Weighted Anderson clusters for the spin-1 Heisenberg comb with biquadratic exchange

Each cell n ∈ ℤ has spins aₙ and bₙ of length 1 (ħ = 1), and

H = Σₙ [aₙ·aₙ₊₁ + aₙ·bₙ + 2 [(aₙ·aₙ₊₁)² + (aₙ·bₙ)²]].

Bound the ground-state energy per cell, e, by sharing each coupling among its copies in a finite cluster, equally and then optimally.

Gaps come from the printed, rounded bounds.

If the translates of K add up to H, then e is at least K's lowest level. All bounds are verified and rounded outwards. On the consecutive sites a₁, b₁, a₂, equal shares give

K = a₁·a₂ + a₁·b₁ + 2 [(a₁·a₂)² + (a₁·b₁)²].

The sectors of K begin at 2 for total spin 0 (1 multiplet), 3.298 for 1 (3), 3 for 2 (2) and 6 for 3 (1). So e ≥ 2.

On the consecutive sites a₁, b₁, a₂, b₂, a₃ (written a₁…a₃), equal shares give

K = (1/2) (a₁·a₂ + a₂·a₃ + a₁·b₁ + a₂·b₂) + (a₁·a₂)² + (a₂·a₃)² + (a₁·b₁)² + (a₂·b₂)².

The lowest sectors of K begin at 2.805 for total spin 0 (6 multiplets), 2.624 for 1 (15), 2.835 for 2 (15) and 3.209 for 3 (10). So e ≥ 2.624.

The lowest multiplet has ⟨a₁·a₂⟩ = −0.24 and ⟨a₂·a₃⟩ = −0.88; ⟨a₁·b₁⟩ = −0.93 and ⟨a₂·b₂⟩ = −0.88; ⟨(a₁·a₂)²⟩ = 1.07 and ⟨(a₂·a₃)²⟩ = 1.01; ⟨(a₁·b₁)²⟩ = 1.001 and ⟨(a₂·b₂)²⟩ = 1.005. To first order, moving part of a positive coupling to a copy with a higher mean raises the level. Optimizing and rounding gives

K = 0.7 a₁·a₂ + 0.3 a₂·a₃ + 0.4 a₁·b₁ + 0.6 a₂·b₂ + 1.1 (a₁·a₂)² + 0.9 (a₂·a₃)² + 0.7 (a₁·b₁)² + 1.3 (a₂·b₂)².

The lowest sectors of K begin at 2.730 for total spin 0, 2.7108 for 1, 2.771 for 2 and 3.243 for 3. So e ≥ 2.710. This cluster's 2.714 in the table below uses the shares before rounding.

Matrix-product states of bond dimension χ give e ≤ 3.201 (χ = 2), 2.999 (χ = 4), 2.942 (χ = 8), 2.929 (χ = 16), 2.925 (χ = 32) and 2.923 (χ = 48). For 8 of the 13 clusters tried, picked by their results, the table has the lower bound with equal shares, that level's total spin, and the bound with optimized shares. A gap is the distance to 2.923 as a fraction of that bound's depth below the infinite-temperature energy of 16/3.

cluster | spins | states | equal shares | total spin | gap | optimized | gap | time
a₁b₁a₂ | 3 | 27 | 2 | 0 | 38% | 2 | 38% | 0.01 s
a₁…b₂ | 4 | 81 | 2.419 | 1 | 21% | 2.419 | 21% | 0.01 s
a₁…a₃ | 5 | 243 | 2.624 | 1 | 12% | 2.714 | 8.7% | 0.07 s
a₁…b₃ | 6 | 729 | 2.717 | 1 | 8.5% | 2.769 | 6.4% | 0.08 s
a₁…a₄ | 7 | 2187 | 2.653 | 1 | 11% | 2.792 | 5.4% | 0.5 s
a₁…b₄ | 8 | 6561 | 2.766 | 0 | 6.5% | 2.810 | 4.7% | 2 s
a₁…a₅ | 9 | 19683 | 2.739 | 1 | 7.6% | 2.846 | 3.2% | 4 s
b₁…b₅ | 9 | 19683 | 2.766 | 1 | 6.5% | 2.810 | 4.7% | 6 s

So 2.846 ≤ e ≤ 2.923. The lower bound comes from the row a₁…a₅, by a separate certificate that is not printed. Optimized, a₁…b₃ already beats the 2.766 of eight spins with equal shares. On a₁…a₄ optimizing gains 0.139. With the rest kept equal, reweighting aₙ·aₙ₊₁ and aₙ·bₙ alone recovers 97% of the unrounded gain; (aₙ·aₙ₊₁)² and (aₙ·bₙ)² alone, 28% (separate gains need not add up).

On a₁…a₅, the rounded shares below, listed from left to right, prove e ≥ 2.842. This cluster's 2.846 in the table above uses the shares before rounding. At the optimum, some state of the lowest level gives all copies of a term one mean. The means are uncertified.

term | copies' means at equal shares | new shares | common mean at the optimum | trial state
aₙ·aₙ₊₁ | −0.52, −0.43, −0.18, −0.91 | 0.2, 0.39, 0.34, 0.07 | −0.450 | −0.385
aₙ·bₙ | −0.92, −0.64, −0.86, −0.91 | 0.1, 0.34, 0.37, 0.19 | −0.794 | −0.794
(aₙ·aₙ₊₁)² | 1.02, 1.03, 1.09, 1.00 | 0.39, 0.79, 0.6, 0.22 | 1.040 | 1.047
(aₙ·bₙ)² | 1.00, 1.01, 1.00, 1.00 | 0.28, 0.52, 0.68, 0.52 | 1.006 | 1.004

Periodic rings have the uncertified energies per cell 2.9912 for 3 cells (above [2.846, 2.923]), 2.8743 for 4 (inside) and 2.9172 for 5 (inside).

With coupling J on (aₙ·aₙ₊₁)² and (aₙ·bₙ)², the cluster a₁…a₃ has these rounded best shares. The upper bounds use χ ≤ 16.

J | equal-share bound | shares of aₙ·aₙ₊₁ | aₙ·bₙ | (aₙ·aₙ₊₁)² | (aₙ·bₙ)² | e ≥ | e ≤
0.5 | −0.570 | 0.58, 0.42 | 0.3, 0.7 | 0.32, 0.18 | 0.14, 0.36 | −0.532 | −0.421
1 | 0.548 | 0.7, 0.3 | 0.5, 0.5 | 0.7, 0.3 | 0.5, 0.5 | 0.631 | 0.830
3 | 4.653 | 0.7, 0.3 | 0.4, 0.6 | 1.4, 1.6 | 1, 2 | 4.741 | 4.966
4 | 6.669 | 0.7, 0.3 | 0.4, 0.6 | 1.8, 2.2 | 1.3, 2.7 | 6.753 | 6.988